Frustrated O(3) quantum rotors on the lattice of corner-sharing octahedra

Each site of the infinite lattice of corner-sharing octahedra (the anion sites of a cubic perovskite) has a unit vector n with 3 components, whose squared angular momentum L² has levels l(l + 1). A site has 8 neighbours.
H = ½ Σ L_i² + 2 Σ_⟨ij⟩ n_i·n_j.
Bound the ground-state energy per site, e.

Bounds are rounded outwards (lower ones down, upper ones up). Gaps come from the printed bounds.

Write the coupling as −8n·γn, where the matrix γ has −1/8 on bonds. Since (Σ n)² ≥ 0 on each triangle, −1 ≤ γ ≤ 1/2, and dropping L² gives e ≥ −4. Next give each bond the share |γ_ij| of its ends' kinetic energy. Its ground state is rotation invariant, and there it is |γ_ij| times the pendulum L² − 16 cos θ, with cos θ = −n_i·n_j, which is tridiagonal on the zonal harmonics C_l, since cos θ C_l = ((l + 1)C_(l+1) + l C_(l−1))/(2l + 1). Its off-diagonal entries are negative, so putting any positive numbers in place of the C_l bounds it by the least ratio of a row's value to its C_l. Successive ratios C_l/C_(l−1) = 0.678, 0.469, 0.333, 0.247, 0.227, 1, 1, … give at least −10.88. The shares add up to ½ per site, so e ≥ −5.440.

Completing a square gives L_i² ≥ div F_i − F_i² for any tangent field F_i. For a matrix B = b(γ), let F_i be the part of (Bn)_i tangent to the sphere, and s = n_i·(Bn)_i. Then L_i² ≥ 2(B_ii − s) + s² − (Bn)_i², and s² − 2s ≥ −1. What is left of H is a quadratic form in unit vectors, which its extreme eigenvalue bounds, so
e ≥ tr b − 1/2 − ½ max(b² + 16γ),
with the trace taken per site and the maximum over −1 ≤ γ ≤ 1/2. Closed walks give tr γ² = 8/8² = 1/8, tr γ³ = −16/8³ = −1/32, tr γ⁴ = 168/8⁴, tr γ⁵ = −720/8⁵ and tr γ⁶ = 5408/8⁶, while tr γ = 0.
b = 2.13 − 2.82γ has tr b = 2.13 and b² + 16γ = 4.5369 + 3.9868γ + 7.9524γ² ≤ 8.519, so e ≥ −2.630.
b = 2.76 − 3.51γ − 2.4γ² has tr b = 2.46 and b² + 16γ = 7.6176 − 3.3752γ − 0.9279γ² + 16.848γ³ + 5.76γ⁴ ≤ 8.165, so e ≥ −2.123.
b = 2.83 − 3.07γ − 2.98γ² − 1.98γ³ has tr b ≈ 2.51938 and b² + 16γ = 8.0089 − 1.3762γ − 7.4419γ² + 7.0904γ³ + 21.0376γ⁴ + 11.8008γ⁵ + 3.9204γ⁶ ≤ 8.092, so e ≥ −2.027.
The spherical model's b = √(8 − 16γ) has tr b ≥ 2.6180 by Gauss quadrature, so e ≥ −1.882.

From above, independent rotors with |ψ|² = exp(κ cos θ), about axes that sum to zero on each triangle, have ⟨cos θ⟩ = m(κ) = coth κ − 1/κ and energy ¼κm − 4m². At κ = 5.1, m = 0.8040 and e ≤ −1.560.

The table collects the lower bounds, by the degree of b. Gaps to −1.560 are relative to the best trial state's |e|, 1.560.
method | e ≥ | gap | seconds
single bonds | −5.440 | 249% | –
degree 1 | −2.630 | 69% | 0.003
degree 2 | −2.123 | 36% | 0.005
degree 3 | −2.027 | 30% | 0.007
degree 5 | −1.931 | 24% | 0.01
degree 8 | −1.898 | 22% | 0.07
square root | −1.882 | 21% | 0.09
So −1.882 ≤ e ≤ −1.560. Second-order perturbation theory gives −(4 × 4)/6 ≈ −2.667, below the proved floor.

With N components, the coupling scaled as N(N − 1), and the better lower bound's gap relative to the size of the upper bound:
N | factor | e ≥ (bonds) | e ≥ (square root) | e ≤ | state | gap
2 | 1/3 | −1.884 | −0.703 | −0.576 | product | 22%
5 | 10/3 | −17.60 | −5.78 | −4.80 | product | 20%
9 | 12 | −62.24 | −19.73 | −16.41 | product | 20%
16 | 40 | −205.60 | −63.94 | −53.25 | product | 20%
32 | 496/3 | −844.80 | −259.67 | −216.31 | product | 20%